Raising a lower bound one operator at a time: 8 electrons in 6 orbitals of cyclopropanone with its O–C2 bond stretched to 1.80 Å

Cyclopropanone (C₃H₄O, SMILES O=C1CC1, with its heavy atoms numbered from the left), with its O–C2 bond stretched from 1.19 to 1.80 Å. Its heavy atoms lie in the yz plane. We keep 8 electrons in 6 localized RHF/6-31G orbitals, and freeze the other 22. Filled in the mean field: 1 = s(O), 2 = σ(O–C2), 3 = py(O), 4 = px(O). Empty: 5 = px(C2), 6 = σ*(O–C2).

Let a_p and b_p remove an up and a down electron from orbital p, and E_pq = a_p†a_q + b_p†b_q. Then H = Σ h_pq E_pq + ½ Σ (pq|rs) (E_pq E_rs − δ_qr E_ps) is defined by these rounded integrals, with h_pq = h_qp and (pq|rs) = (qp|rs) = (rs|pq). Any others are set to zero. That can drop small repulsion integrals. With that and the rounding, this H is only a model of the active space. Energies are in millihartree.
h11 = −5352, h22 = −3752, h33 = −4679, h44 = −4554, h55 = −2602, h66 = −4283, h12 = −276, h16 = −126, h26 = −781, h45 = 522
(11|11) = 801, (11|22) = 431, (11|33) = 749, (11|44) = 718, (11|55) = 300, (11|66) = 668, (22|22) = 608, (22|33) = 428, (22|44) = 431, (22|55) = 505, (22|66) = 527, (33|33) = 767, (33|44) = 664, (33|55) = 300, (33|66) = 629, (44|44) = 706, (44|55) = 319, (44|66) = 610, (55|55) = 583, (55|66) = 396, (66|66) = 675
(12|12) = 32, (13|13) = 150, (14|14) = 140, (15|15) = 12, (16|16) = 115, (23|23) = 14, (24|24) = 19, (25|25) = 63, (26|26) = 146, (34|34) = 36, (35|35) = 3, (36|36) = 32, (45|45) = 48, (46|46) = 30, (56|56) = 23
(11|12) = 3, (11|16) = −26, (11|26) = 177, (11|45) = −126, (22|12) = 27, (22|16) = 68, (22|26) = −68, (22|45) = 16, (33|12) = 21, (33|16) = 13, (33|26) = 155, (33|45) = −108, (44|12) = 21, (44|16) = 15, (44|26) = 139, (44|45) = −115, (55|12) = 3, (55|16) = 44, (55|26) = −111, (55|45) = 58, (66|12) = 26, (66|16) = 40, (66|26) = 100, (66|45) = −69
(12|16) = 58, (12|26) = 12, (12|45) = −2, (13|23) = 16, (13|36) = 14, (14|15) = −40, (14|24) = 17, (14|25) = 8, (14|46) = 12, (14|56) = −6, (15|24) = −5, (15|25) = −8, (15|46) = −2, (15|56) = 5, (16|26) = −9, (16|45) = 10, (23|36) = 18, (24|25) = 20, (24|46) = 15, (24|56) = −16, (25|46) = −9, (25|56) = −34, (26|45) = −68, (34|35) = −9, (46|56) = −5

E₀ is the lowest energy of this finite-basis H for 8 electrons with total spin 0. ⟨H⟩ is linear in the moments γ_pq = ⟨E_pq⟩ and Γ(pq|rs) = ⟨E_pq E_rs⟩ − δ_qr γ_ps, the spin-free one- and two-electron reduced density matrices (RDMs). As H is real, we can take the state to be real, with γ_pq = γ_qp and Γ(pq|rs) = Γ(rs|pq) = Γ(qp|sr). Minimizing ⟨H⟩ over all values of the moments that meet a chosen set of necessary conditions is a semidefinite program, and gives a lower bound (the variational 2-RDM method, or bootstrap).

Our operators are the excitations E_pq, the triplet excitations M_pq = √6 b_p†a_q, the singlet pairs S_pq = b_q a_p + b_p a_q, the triplet pairs T_pq = √6 a_q a_p, the hole pairs S† and T†, and c_p = √2 a_p and c†. The square roots only clear fractions. Averaging a state over all directions of its spin leaves γ and Γ unchanged, so we always do so, for trial states too. Then γ and Γ determine the averages of our operators' products. Normal ordering gives
⟨E_pq†E_rs⟩ = δ_pr γ_qs + Γ(qp|rs)
⟨S_pq†S_rs⟩ = Γ(pr|qs) + Γ(ps|qr)
⟨T_pq†T_rs⟩ = Γ(pr|qs) − Γ(ps|qr)
For holes, add 2δ_pq w_rs + 2δ_rs w_pq − δ_ps w_rq − δ_rq w_ps to each Γ(pq|rs), where w = δ − γ.

The N-representability conditions that we impose are:
- Sum rules, two for the number of electrons and one for the total spin: Σ γ_pp = 8, Σ_r Γ(pq|rr) = 7γ_pq and Σ_r Γ(pr|rq) = −2γ_pq.
- Box bounds: 0 ≤ γ_pp ≤ 2, 0 ≤ Γ(pp|qq) ≤ 4, and any other γ is within ±1 and Γ within ±2.
- ⟨A†A⟩ ≥ 0 for each single operator A above.
- The square O†O has ⟨O†O⟩ ≥ 0 for every real combination O of the operators in a chosen basis, so that their moment matrix ⟨A†B⟩ is positive semidefinite. It has a block for each type of operator, and the constant 1 counts as type E. Complete blocks give the P (S, T), Q (S†, T†) and G (E, M) conditions.

This H is small enough to diagonalize, so we do that first. To make a trial state, we take the main kets of the exact lowest state, and optimize and round their amplitudes. This trial state, which we don't normalize, gives an upper bound. In its kets, pq creates the singlet pair a_p†b_q† + a_q†b_p†, and pp creates a_p†b_p†.
ψ = 100|11 22 33 44⟩ + 30|11 22 33 45⟩ + 21|11 26 33 45⟩ − 12|11 33 44 66⟩ − 11|11 22 33 55⟩ + 10|11 26 33 44⟩ + 8|11 25 33 46⟩ − 6|11 33 44 55⟩ − 5|11 22 33 66⟩ − 5|22 33 44 66⟩ − 4|11 22 44 66⟩ + 4|11 33 55 66⟩ − 3|11 26 33 55⟩ − 3|11 33 45 66⟩ − 3|16 22 33 45⟩ − 2|12 33 44 66⟩ − 2|16 22 33 44⟩
Its energy is U ≈ −20972.086, and its correlation energy, counted from its first ket, is 82. The orbitals hold 1.99, 1.86, 2.00, 1.74, 0.26 and 0.15 electrons. By the gap we mean U minus the lower bound, and by a gain or loss a rise or fall of the lower bound. We also solve with complete blocks beforehand, and use that bound and E₀ to judge our progress and decide when to stop.

We start from the 105 operators that come nearest to annihilating ψ, and add 11 by a quick search that, after each solve, takes the candidate with the highest estimated gain per operator. That gives this basis:
Block E: all but the constant, E11, E44, E51, E52, E53, E61, E63 and E64
Block M: all but M53, M54, M61, M63 and M64
Block S: all but S11, S12, S13, S14, S23, S24, S33 and S34
Block S†: all but S26†, S45†, S55† and S56†
Block T: all but T12, T13, T14, T23, T24 and T34
Block T†: all but T25†, T46† and T56†
Block c: c5, c6
Block c†: all but c5† and c6†
The bound is then −21042.2.

At each step we look for single operators or small groups that would rule out the current minimizer, and shortlist them, mainly by cheap estimates that use ψ. We try each candidate by solving again, and keep the one that raises the bound most per operator. Those that we show or work through are picked afterwards: the winner, and a sample that favours large gains and violations. Choices are made before rounding, and ties or very near ties are broken arbitrarily. Gains, losses and computed bounds follow from the rounded gaps, so a very small gain or loss shows as zero. Moments, matrix entries, weights and other diagnostics are each rounded from unrounded values, so they can disagree in the last digits, or show as zero when small. Numbers are computed in floating point unless they are called proved. Proved bounds are rounded outwards, and the windows between them come from the printed numbers, as do percentages. By the minimizer we mean the optimal moments, taken near their analytic centre if they aren't unique.

The dual solution is a certificate: it writes ⟨H⟩ as the bound plus nonnegative terms, such as weighted squares. A term's slack is its value in ψ, so the slacks add up to the gap and show where the bound, or ψ, falls short. In a tight certificate, an operator's square can therefore have a large weight only if the operator nearly annihilates ψ. A certificate's split into squares isn't unique, so squares that we quote in different places can come from different splits. If a square averages to −v at the minimizer, forcing it up to zero should raise the bound by about kv²/2, where k is its stiffness. A new operator often gains more than that, since it allows other squares too. One extra solve gives the stiffness of every square: 1/k = gᵀ(∇²Φ)⁻¹g, where g is the gradient of that average with respect to the independent moments, and Φ = −μ Σ log det is the interior-point solver's barrier, summed over the blocks and scalar inequalities, at the central path's point with μ = gap/200.

Step 1. The gap is 70.1. We try 27 candidates, and show 10.
Slack in each block or other part of the certificate, leaving out any that rounds to zero: box bounds 6, single operators 2, E 24, M 18, S 9, S† 9, T† 2.
Terms with most slack, taking at most one from each block: the square of E26 − 0.87 E55 + 0.56 E33 − 0.54 E45 + … with weight 116 has 13; the square of S55 − 0.92 S26 + 0.55 S22 + 0.32 S66 + … with weight 22 has 9.
add | lowest eigenvector of the enlarged matrix | eigenvalue −v | eigenvector's square in ψ | k | kv²/2 | gain
1 | 0.4 E26 − 0.4 E55 − 0.3 E22 + 0.6 + … | −0.068 | 0.019 | 4000 | 9.2 | 24.9
E11 | 0.5 E11 − 0.5 E55 + 0.5 E26 − 0.4 E22 + … | −0.10 | 0.027 | 1200 | 6.0 | 14.4
E44 | 0.6 E44 + 0.4 E26 − 0.4 E22 − 0.3 E45 + … | −0.37 | 0.081 | 130 | 8.9 | 25.1
E53 | 0.8 E35 + 0.6 E53 − 0.08 E34 + 0.07 E43 | −1.3 | 0.57 | 25 | 21 | 4.7
M53 | 0.8 M35 − 0.6 M53 − 0.07 M34 − 0.07 M43 | −4.2 | 1.7 | 3.2 | 28 | 5.4
M54 | 0.6 M16 + 0.5 M54 − 0.4 M55 + 0.3 M44 + … | −0.56 | 0.45 | 6.5 | 1.0 | 2.7
S33 | 0.8 S55 + 0.6 S33 + 0.1 S22 + 0.09 S44 + … | −2.4 | 1.2 | 7.6 | 22 | 5.8
S55† | 0.8 S33† + 0.6 S55† + 0.1 S22† + 0.09 S44† + … | −3.1 | 1.1 | 7.2 | 35 | 18.1
T24 | 0.8 T46 − 0.6 T25 + 0.3 T24 + 0.08 T56 + … | −0.083 | 0.049 | 36 | 0.1 | 0.3
T25† | 0.8 T25† + 0.6 T15† − 0.08 T24† + 0.05 T14† | −0.049 | 0.17 | 520 | 0.6 | 0.6
We keep E44, which counts the electrons in px(O). To see why E44 and E22 go together, note that E44|11 22 33 44⟩ = E22|11 22 33 44⟩. So this ket of ψ is annihilated by E44 − E22. Its square averages to 0.24 in ψ, against 3.3 for E44 alone. The new certificate has E44 in the square of E26 − 0.78 E22 − 0.76 E45 + 0.57 E44 + 0.31 E62 + …, with weight 85, and its cross terms with E44 supply 128 of the coefficient 278 of Γ(26|44) in ⟨H⟩.

Step 2. The gap is 45.0. We try 25 candidates, and show 8.
Slack by part: box bounds 6.0, E 14.7, M 13.8, S 3.0, S† 5.4, T† 2.1.
The minimizer has Γ(35|35) = −2 (0.00 in ψ; coefficient 3 in ⟨H⟩, counting every term with this moment), Γ(33|33) = 1.99 and Γ(55|55) = 0.07. For O = S55 + 0.6 S33,
⟨O†O⟩ = 2Γ(55|55) + 0.72Γ(33|33) + 2.4Γ(35|35) = 0.14 + 1.43 − 4.80 = −3.23, against 1.5 in ψ.
Adding S33 would give the enlarged matrix the lowest eigenvalue −2.4, whose eigenvector's square has stiffness 13, which suggests a gain of 37. It gains 6.1.
Other candidates:
add | eigenvector | −v | in ψ | k | kv²/2 | gain
E53 | 0.8 E35 + 0.6 E53 + 0.1 E43 + … | −1.4 | 0.49 | 42 | 41 | 5.7
E64 | 0.8 E15 − 0.5 E64 + 0.3 E65 − 0.3 E24 + … | −0.49 | 0.15 | 24 | 2.9 | 9.4
M53 | 0.8 M35 − 0.6 M53 − 0.1 M43 + … | −4.1 | 1.5 | 5.3 | 45 | 5.9
M54 | 0.8 M16 + 0.5 M54 + 0.3 M44 − 0.3 M55 + … | −0.86 | 0.35 | 6.9 | 2.6 | 4.1
S45† | 0.7 S11† + 0.5 S44† − 0.4 S45† + 0.3 S33† + … | −0.083 | 0.037 | 630 | 2.2 | 5.0
S55† | 0.8 S33† + 0.6 S55† + 0.09 S44† + 0.07 S22† + … | −2.9 | 1.0 | 11 | 46 | 11.1
S56† | 0.8 S14† + 0.4 S24† − 0.4 S56† − 0.2 S46† + … | −0.37 | 0.16 | 36 | 2.5 | 4.1
We keep S55†, which puts a singlet pair into px(C2). The new certificate has S55† in the square of S11† + 0.57 S22† + 0.4 S44† + 0.13 S55† + 0.08 S33† + …, with weight 67, and its cross terms with S55† supply all of the coefficient 3 of Γ(35|35) in ⟨H⟩.

Step 3. The gap is 33.9. We try 26 candidates, and show 9.
Terms with most slack: the square of E26 − 0.65 E55 − 0.57 E22 − 0.49 E45 + … with weight 144 has 7; the square of M15 + 0.79 M46 − 0.46 M56 + 0.33 M25 + … with weight 18 has 3.7; the square of S11† + 0.31 S22† + 0.29 S33† + 0.28 S44† + … with weight 147 has 3.5.
The minimizer has Γ(15|46) = 0.74 (0.04 in ψ; coefficient −4 in ⟨H⟩), γ44 = 1.66, γ55 = 0.35, Γ(15|51) = −0.34 and Γ(46|64) = −0.15. For O = E15 − 0.4 E64,
⟨O†O⟩ = [γ55 + Γ(15|51)] + 0.16[γ44 + Γ(46|64)] − 0.8Γ(15|46) = 0.01 + 0.24 − 0.59 = −0.34, against 0.22 in ψ.
Adding E64 would give eigenvalue −0.43 and stiffness 23, so we expect 2.1. It gains 9.1.
Other candidates:
add | eigenvector | −v | in ψ | k | kv²/2 | gain
E52 | 0.7 E56 − 0.6 E42 − 0.3 E52 − 0.2 E25 + … | −0.13 | 0.026 | 700 | 5.9 | 7.4
M54 | 0.8 M16 + 0.4 M54 + 0.3 M44 − 0.3 M55 + … | −0.74 | 0.30 | 6.2 | 1.7 | 2.9
S14 | 0.8 S56 − 0.4 S25 + 0.4 S15 − 0.3 S14 + … | −0.16 | 0.14 | 47 | 0.6 | 1.5
S24 | 0.9 S56 − 0.3 S24 − 0.2 S25 − 0.1 S46 + … | −0.050 | 0.031 | 420 | 0.5 | 1.2
S26† | 0.6 S26† + 0.5 S11† + 0.4 S33† + 0.2 S66† + … | −0.15 | 0.041 | 440 | 5.0 | 8.3
S56† | 0.8 S14† + 0.5 S24† − 0.4 S56† − 0.2 S46† + … | −0.32 | 0.13 | 33 | 1.7 | 3.5
T24 | 0.7 T46 − 0.6 T25 + 0.3 T24 + 0.2 T56 + … | −0.16 | 0.046 | 150 | 1.9 | 3.3
T56† | T14† − 0.2 T56† − 0.1 T24† − 0.04 T15† | −0.18 | 0.13 | 54 | 0.9 | 1.9
We keep E64, which moves an electron from px(O) to σ*(O–C2). Note that E65|11 22 33 45⟩ = E64|11 22 33 44⟩. These kets have amplitudes 30 and 100 in ψ, so they cancel in E65 − 0.3 E64. Its square averages to 0.17 in ψ, against 0.28 for E65 alone. The new certificate has E64 in the square of E24 − 0.81 E65 + 0.4 E64 + 0.16 E46 + …, with weight 48, and its cross terms with E64 supply 6.3 of the coefficient 30 of Γ(46|46) in ⟨H⟩.

Step 4. The gap is 24.84. We try 26 candidates, and show 10.
Terms with most slack: the square of E26 − 0.71 E55 − 0.57 E22 − 0.49 E45 + … with weight 156 has 6; the square of S11† + 0.32 S33† + 0.31 S22† − 0.25 S16† + … with weight 158 has 3.2.
(a) The minimizer has Γ(16|61) = −0.177 (−0.142 in ψ; coefficient 115 in ⟨H⟩) and Γ(12|16) = −0.03 (0.01 in ψ; coefficient 116 in ⟨H⟩). For A = E16, B = E21, C = E61 and D = E54,
⟨A†A⟩ = γ66 + Γ(16|61) = 0.026
⟨A†B⟩ = Γ(12|16) = −0.035, ⟨B†B⟩ = γ11 + Γ(12|21) = 0.18
⟨A†C⟩ = Γ(16|16) = −0.171, ⟨B†C⟩ = Γ(12|61) = −0.28, ⟨C†C⟩ = γ11 + Γ(16|61) = 1.80
⟨A†D⟩ = Γ(16|45) = −0.15, ⟨B†D⟩ = Γ(12|54) = 0.00, ⟨C†D⟩ = Γ(16|54) = 0.06, ⟨D†D⟩ = γ44 + Γ(45|54) = 1.89
So O = A + 0.4B + 0.1C + 0.07D has ⟨O†O⟩ = −0.023, against 0.021 in ψ.
Adding E61 would give eigenvalue −0.036 and stiffness 4600, so we expect 3.0. It gains 4.73.
(b) The minimizer has Γ(23|63) = −0.04 (0.01 in ψ; coefficient 36 in ⟨H⟩) and Γ(33|33) = 1.96 (2.00 in ψ). For A = S33†, B = S26† and C = S66†,
⟨A†A⟩ = 4 − 4γ33 + 2Γ(33|33) = 0.02
⟨A†B⟩ = 2Γ(23|63) = −0.09, ⟨B†B⟩ = 2 − γ22 − γ66 + Γ(22|66) + Γ(26|62) = 0.24
⟨A†C⟩ = 2Γ(36|36) = −0.28, ⟨B†C⟩ = −2γ26 + 2Γ(26|66) = −0.63, ⟨C†C⟩ = 4 − 4γ66 + 2Γ(66|66) = 3.30
So O = A + 0.6B + 0.2C has ⟨O†O⟩ = −0.13, against 0.041 in ψ.
Adding S26† would give eigenvalue −0.14 and stiffness 450, so we expect 4.4. It gains 7.56.
Gains from other candidates: E52 → 2.37; M54 → 0.34; M61 → 4.01; M63 → 0.85; S12 → 0.47; S24 → 0.11; T25† and T46† → 0.22; T25† and T56† → 0.21.
We keep S26†, which puts a singlet pair into σ(O–C2) and σ*(O–C2). The new certificate has S26† in the square of S11† + 0.78 S16† + 0.32 S12† + 0.31 S26† + …, with weight 133, and its cross terms with S26† supply 27 of the coefficient 136 of Γ(16|22) in ⟨H⟩.

Step 5. The gap is 17.28. We try 23 candidates, and show 9.
Slack by part: E 8.2, M 5.2, S 0.9, S† 2.8, T† 0.2.
Terms with most slack: the square of E26 − 0.64 E55 − 0.56 E22 − 0.46 E45 + … with weight 189 has 5.0; the square of M25 + 0.72 M56 + 0.65 M15 + 0.57 M14 + … with weight 16 has 2.2; the square of S11† + 0.28 S33† + 0.27 S22† + 0.19 S26† + … with weight 171 has 1.3.
The minimizer has Γ(56|65) = −0.007 (0.018 in ψ; coefficient 23 in ⟨H⟩) and Γ(25|46) = 0.00 (−0.06 in ψ; coefficient −18 in ⟨H⟩). For A = S56, B = S25 and C = S24,
⟨A†A⟩ = Γ(55|66) + Γ(56|65) = 0.167
⟨A†B⟩ = Γ(25|56) + Γ(26|55) = 0.145, ⟨B†B⟩ = Γ(22|55) + Γ(25|52) = 0.133
⟨A†C⟩ = Γ(25|46) + Γ(26|45) = 0.511, ⟨B†C⟩ = Γ(22|45) + Γ(24|52) = 0.347, ⟨C†C⟩ = Γ(22|44) + Γ(24|42) = 1.71
So O = A − 0.6B − 0.2C has ⟨O†O⟩ = −0.012, against 0.025 in ψ.
Adding S24 would give eigenvalue −0.012 and stiffness 1500, so we expect 0.11. It gains 0.20.
Other candidates:
add | eigenvector | −v | in ψ | k | kv²/2 | gain
E51 | 0.8 E15 + 0.4 E25 + 0.3 E14 − 0.06 E51 + … | −0.0038 | 0.0088 | 19000 | 0.14 | 0.30
E52 | 0.6 E25 − 0.5 E56 + 0.4 E42 + 0.2 E52 + … | −0.039 | 0.012 | 2100 | 1.6 | 1.93
E61 | 0.8 E16 + 0.4 E45 − 0.3 E12 + 0.1 E61 + … | −0.013 | 0.012 | 9400 | 0.79 | 1.40
M61 | 0.8 M16 − 0.5 M12 + 0.2 M11 − 0.08 M61 + … | −0.021 | 0.0086 | 2900 | 0.64 | 1.28
M64 | 0.6 M25 − 0.5 M15 + 0.5 M56 + 0.1 M64 + … | −0.013 | 0.073 | 770 | 0.07 | 0.20
S12 | 0.8 S55 + 0.4 S66 − 0.3 S26 − 0.09 S12 + … | −0.013 | 0.021 | 3500 | 0.30 | 0.32
S33 | 0.9 S66 − 0.3 S45 − 0.2 S55 + 0.06 S33 + … | −0.014 | 0.026 | 350 | 0.03 | 0.14
S45† | 0.5 S45† − 0.5 S33† − 0.5 S11† + 0.4 S22† + … | −0.081 | 0.026 | 270 | 0.89 | 3.07
We keep S45†, which puts a singlet pair into px(O) and px(C2).

Step 6. The gap is 14.21. We try 24 candidates, and show 11.
(a) The minimizer has γ44 = 1.749 (1.742 in ψ) and γ12 = 0.036 (0.023 in ψ; coefficient −552 in ⟨H⟩). For A = T14†, B = T24† and C = T25†,
⟨A†A⟩ = 6 − 3γ11 − 3γ44 + Γ(11|44) − Γ(14|41) = 0.0054
⟨A†B⟩ = −3γ12 + Γ(12|44) − Γ(14|42) = −0.0240, ⟨B†B⟩ = 6 − 3γ22 − 3γ44 + Γ(22|44) − Γ(24|42) = 0.107
⟨A†C⟩ = Γ(12|45) − Γ(15|42) = 0.019, ⟨B†C⟩ = −3γ45 + Γ(22|45) − Γ(24|52) = −0.011, ⟨C†C⟩ = 6 − 3γ22 − 3γ55 + Γ(22|55) − Γ(25|52) = 0.32
So O = A + 0.2B − 0.05C has ⟨O†O⟩ = −0.00080, against 0.00091 in ψ.
Adding T25† would give eigenvalue −0.0027 and stiffness 6500, so we expect 0.02. It gains 0.09.
(b) The minimizer has Γ(24|56) = 0.10 (0.05 in ψ; coefficient −32 in ⟨H⟩) and Γ(25|25) = −0.13 (−0.09 in ψ; coefficient 63 in ⟨H⟩). For A = E25, B = E56, C = E42 and D = E52,
⟨A†A⟩ = γ55 + Γ(25|52) = 0.019
⟨A†B⟩ = Γ(25|65) = 0.003, ⟨B†B⟩ = γ66 + Γ(56|65) = 0.182
⟨A†C⟩ = Γ(24|25) = 0.031, ⟨B†C⟩ = Γ(24|56) = 0.096, ⟨C†C⟩ = γ22 + Γ(24|42) = 0.272
⟨A†D⟩ = Γ(25|25) = −0.134, ⟨B†D⟩ = γ26 + Γ(25|56) = 0.239, ⟨C†D⟩ = Γ(24|52) = −0.413, ⟨D†D⟩ = γ22 + Γ(25|52) = 1.57
So O = A − B + 0.9C + 0.5D has ⟨O†O⟩ = −0.054, against 0.064 in ψ.
Adding E52 would give eigenvalue −0.028 and stiffness 3200, so we expect 1.3. It gains 1.38.
Gains from other candidates: E11 → 0.25; E61 → 1.13; M54 → 0.24; M61 → 0.48; S11 and S33 → 0.42; S12 → 0.37; S12 and S33 → 0.60; S56† → 0.27; T25†, T46† and T56† → 0.68.
We keep E52, which moves an electron from σ(O–C2) to px(C2). Note that E42|11 22 33 45⟩ = −E52|11 22 33 44⟩. These kets have amplitudes 30 and 100 in ψ, so they cancel in E42 + 0.3 E52. Its square averages to 0.17 in ψ, against 0.28 for E42 alone. The new certificate has E52 in the square of E25 − 0.94 E56 + 0.82 E42 + 0.41 E52 + …, with weight 22, and its cross terms with E52 supply 15 of the coefficient 40 of Γ(24|52) in ⟨H⟩.

Step 7. The gap is 12.83. We try 22 candidates, and show 11.
Slack by part: E 7.7, M 2.5, S 0.3, S† 2.1, T† 0.2.
Terms with most slack: the square of E26 − 0.66 E55 − 0.56 E22 − 0.47 E45 + … with weight 193 has 4.6; the square of M25 + 0.91 M56 + 0.85 M65 − 0.82 M46 + … with weight 7.3 has 1.5.
(a) The minimizer has Γ(16|61) = −0.158 (−0.142 in ψ; coefficient 115 in ⟨H⟩). For A = E16, B = E26, C = E61 and D = E54,
⟨A†A⟩ = γ66 + Γ(16|61) = 0.0156
⟨A†B⟩ = Γ(16|62) = −0.0534, ⟨B†B⟩ = γ66 + Γ(26|62) = 0.26
⟨A†C⟩ = Γ(16|16) = −0.098, ⟨B†C⟩ = Γ(16|26) = 0.04, ⟨C†C⟩ = γ11 + Γ(16|61) = 1.83
⟨A†D⟩ = Γ(16|45) = −0.140, ⟨B†D⟩ = Γ(26|45) = 0.50, ⟨C†D⟩ = Γ(16|54) = 0.01, ⟨D†D⟩ = γ44 + Γ(45|54) = 1.93
So O = A + 0.1B + 0.05C + 0.04D has ⟨O†O⟩ = −0.0014, against 0.0024 in ψ.
Adding E61 would give eigenvalue −0.0081 and stiffness 11000, so we expect 0.36. It gains 0.88.
(b) The minimizer has Γ(26|54) = −0.07 (−0.03 in ψ; coefficient −136 in ⟨H⟩) and Γ(24|56) = 0.085 (0.053 in ψ; coefficient −32 in ⟨H⟩). For A = T25†, B = T46† and C = T56†,
⟨A†A⟩ = 6 − 3γ22 − 3γ55 + Γ(22|55) − Γ(25|52) = 0.312
⟨A†B⟩ = Γ(24|56) − Γ(26|54) = 0.156, ⟨B†B⟩ = 6 − 3γ44 − 3γ66 + Γ(44|66) − Γ(46|64) = 0.617
⟨A†C⟩ = 3γ26 + Γ(25|56) − Γ(26|55) = 0.592, ⟨B†C⟩ = −3γ45 + Γ(45|66) − Γ(46|65) = −1.202, ⟨C†C⟩ = 6 − 3γ55 − 3γ66 + Γ(55|66) − Γ(56|65) = 4.82
So O = A − 0.9B − 0.3C has ⟨O†O⟩ = −0.040, against 0.070 in ψ.
Adding T25†, T46† and T56† would give eigenvalue −0.029 and stiffness 990, so we expect 0.42. They gain 0.57, and separately they gain 0.06, 0.01 and 0.09.
Gains from other candidates: E11 → 0.25; E51 → 0.28; M54 → 0.17; M61 → 0.43; M64 → 0.22; S12 → 0.21; S12 and S33 → 0.33; S56† → 0.06; T14 and T24 → 0.00.
We keep E61, which moves an electron from s(O) to σ*(O–C2).

Step 8. The gap is 11.95. We try 20 candidates, and show 6.
add | eigenvector | −v | in ψ | k | kv²/2 | gain
E51 | 0.6 E56 − 0.6 E42 − 0.4 E25 + 0.06 E51 + … | −0.0041 | 0.022 | 22000 | 0.18 | 0.22
M54 | 0.8 M26 − 0.5 M45 + 0.2 M16 + 0.1 M54 + … | −0.015 | 0.0081 | 430 | 0.05 | 0.12
M64 | 0.5 M56 − 0.5 M24 − 0.5 M42 − 0.2 M64 + … | −0.028 | 0.035 | 410 | 0.16 | 0.28
S12 | 0.7 S55 + 0.6 S66 − 0.2 S26 − 0.07 S12 + … | −0.0082 | 0.014 | 2700 | 0.09 | 0.18
T25†, T46† | T14† − 0.2 T15† + 0.1 T24† − 0.07 T25† + … | −0.00089 | 0.00054 | 16000 | 0.01 | 0.04
T25†, T46†, T56† | 0.7 T25† − 0.6 T46† − 0.3 T56† − 0.2 T24† + … | −0.032 | 0.021 | 970 | 0.50 | 0.55
We keep M64, which moves an electron from px(O) to σ*(O–C2) and flips its spin. Note that M65|11 22 33 45⟩ = M64|11 22 33 44⟩. These kets have amplitudes 30 and 100 in ψ, so they cancel in M65 − 0.3 M64. Its square averages to 0.27 in ψ, against 0.54 for M65 alone. The new certificate has M64 in the square of M24 − 0.93 M56 − 0.92 M65 + 0.44 M15 + 0.21 M64 + …, with weight 4.6, and its cross terms with M64 supply −0.86 of the coefficient −4 of Γ(15|46) in ⟨H⟩.

Step 9. The gap is 11.67. We try 18 candidates, and show 9.
add | eigenvector | −v | in ψ | k | kv²/2 | gain
E11 | 0.6 E26 − 0.4 E12 − 0.4 E22 + 0.2 E11 + … | −0.00047 | 0.0065 | 190000 | 0.02 | 0.12
E51 | 0.6 E56 − 0.5 E42 − 0.4 E25 + 0.06 E51 + … | −0.0041 | 0.022 | 22000 | 0.18 | 0.28
M54 | 0.8 M26 − 0.5 M45 − 0.2 M62 + 0.1 M54 + … | −0.018 | 0.0076 | 480 | 0.08 | 0.20
M61 | 0.7 M16 + 0.4 M45 − 0.4 M12 − 0.06 M61 + … | −0.0069 | 0.0091 | 2600 | 0.06 | 0.17
S11, S33 | S66 + 0.2 S22 − 0.1 S45 + 0.1 S55 + … | −0.019 | 0.016 | 560 | 0.10 | 0.23
S12 | 0.8 S55 + 0.6 S66 − 0.2 S26 − 0.07 S12 + … | −0.0081 | 0.013 | 2800 | 0.09 | 0.17
S33 | S66 + 0.2 S22 − 0.2 S45 + 0.05 S33 + … | −0.012 | 0.020 | 530 | 0.04 | 0.12
S56† | 0.9 S24† + 0.4 S46† + 0.2 S25† − 0.1 S56† + … | −0.0075 | 0.0050 | 3600 | 0.10 | 0.24
T25†, T46†, T56† | 0.7 T25† − 0.6 T46† − 0.3 T56† − 0.2 T24† + … | −0.017 | 0.020 | 820 | 0.12 | 0.28
We keep E51, which moves an electron from s(O) to px(C2).

With 9 operators added, the bound is −20983.48 and the gap is 11.39. We stop here, because little is left to gain in this way.

To judge what completing one block would gain, we can add up kv²/2 over the negative eigenvectors that it would have at the last minimizer:
block | lowest eigenvalue | Σ kv²/2 | gain
E | −0.0028 | 0.02 | 0.16
M | −0.021 | 0.18 | 0.41
S | −0.024 | 0.22 | 0.47
S† | −0.0079 | 0.10 | 0.25
T | 0.014 | 0 | 0.00
T† | −0.016 | 0.11 | 0.33
Completing every block, which gives all of P, Q and G, would leave a gap of 10.07. Adding the T1 and T2 conditions as well, ⟨O†O + OO†⟩ ≥ 0 for every cubic O, would leave 2.634.

The sum-of-squares certificate for the conditions that we chose, rounded to rational numbers and verified in exact arithmetic, proves E₀ ≥ −20983.48. These are some of its main squares:
weight | operator | slack
260 | S11† + 0.14 S33† + 0.14 S44† + 0.12 S26† + … | 0.5
211 | E26 − 0.64 E55 − 0.5 E22 − 0.43 E45 + … | 4.0
92 | E25 + 0.54 E14 − 0.31 E46 − 0.28 E56 + … | 0.9
30 | M45 + 0.53 M22 + 0.3 M44 + 0.27 M12 + … | 0.5
25 | E24 − 0.89 E65 + 0.5 E46 + 0.4 E64 + … | 0.8
18 | E56 − 0.87 E42 − 0.47 E46 − 0.39 E52 + … | 0.6
Since S11† puts an electron into the nearly full s(O), it nearly annihilates ψ, and its square averages to only 0.0072 there.

With the trial state, we have proved −20983.48 ≤ E₀ ≤ −20972.08, a window of 11.40, or 14% of ψ's correlation energy. Our earlier diagonalization gave E₀ ≈ −20973.45, so the lower bound is off by 10.03 and the upper by 1.37.